78 electrons with spin and two valleys in a two-dimensional parabolic dot

N = 78 electrons with spin and two valleys have H = Σ½(pᵢ² + rᵢ²) + ΣV(rᵢⱼ) on ℝ², in oscillator units, with V = 10/r for each of 3003 pair distances r. E is the ground-state energy.

Bounds are rounded outwards (lower ones down, upper ones up), and the constants in the Onsager bound in the safe direction. Gaps come from the printed numbers.

Filling shells gives 4 × 1 + 8 × 2 + 12 × 3 + 16 × 4 + 20 × 5 + 18 × 6 = 328 for V = 0, of which 327 is internal. Keeping fractions x of the internal kinetic energy and y of the trap leaves 327√(xy).

Tangent: convexity in r² gives 1/r ≥ 3/(2 × 9.25) − r²/(2 × 9.25³). Over 3003 pairs that uses 78 × 10/9.25³ = 0.98553 of the trap, so E ≥ 1 + 327√0.01447 + 45045/9.25, at least 4910.06.

Pairs: give them 0.8 of the kinetic energy and 0.99 of the trap, as 1.6p²/78 + 0.99r²/156 + 10/r each. Its levels are certified to be at least 1.6438 if even and 1.6440 if odd, and the Young diagram [4¹⁹,2] allows the most even pairs, (3003 − 607)/2 = 1198. So E ≥ 1 + 327√(0.2 × 0.01) + 1198 × 1.6438 + 1805 × 1.6440 ≥ 4952.31. Giving them everything, as Hall and Post do, yields 4961.59, which is better.

Onsager: centre a countercharge 78 on the centre of mass, ρ = 0, with surface density ∝ √(12.3² − ρ²). In the plane its potential is at least 58.5π(1 − ρ²/302.58)/12.3, and its self-energy is 1825.2π/12.3. Spreading each electron on a sphere of radius 12.3/√234 costs at most √234/12.3. As field energy is positive, ΣV + 0.98762121 × ½Σρᵢ² ≥ 10 × (699.272550 − 97.005738) up to rounding, so E ≥ 1 + 327√0.01237879 + 6022.668120, at least 6060.05.

From above, average the C(24, 18) determinants of least quanta at internal frequency Ω. By relative quanta q, with 1/r in units of √(πΩ/2):
q | pairs | ⟨1/r⟩ | product
0 | 265.855 | 1 | 265.855
1 | 586.806 | 1/2 | 293.403
2 | 376.778 | 1/2 | 188.389
3 | 582.096 | 3/8 | 218.286
4 | 301.220 | 3/8 | 112.958
5 | 396.598 | 5/16 | 123.937
6 | 175.080 | 5/16 | 54.713
7 | 192.096 | 35/128 | 52.526
8 | 66.911 | 35/128 | 18.296
9 | 50.556 | 63/256 | 12.442
10 | 9.004 | 63/256 | 2.216
The sum is 1343.021, so the energy is 1 + 163.5(Ω + 1/Ω) + 16832.272√Ω, and Ω = 0.07 gives E ≤ 6801.56.

Relative to the shift 6801.56 − 328, the gaps are 29% for the tangent, 28% for pairs and 11% for Onsager, so 6060.05 ≤ E ≤ 6801.56.

For other N:
N | free | tangent point | tangent bound | radius | Onsager | Ω | upper
39 | 116 | 7.35 | 1528.58 | 9.75 | 1784.37 | 0.08 | 2108.89
77 | 322 | 9.2 | 4805.55 | 12.25 | 5924.71 | 0.07 | 6655.94
79 | 334 | 9.3 | 5014.84 | 12.35 | 6196.56 | 0.07 | 6948.45
156 | 924 | 11.65 | 15674.31 | 15.45 | 20138.04 | 0.06 | 21828.58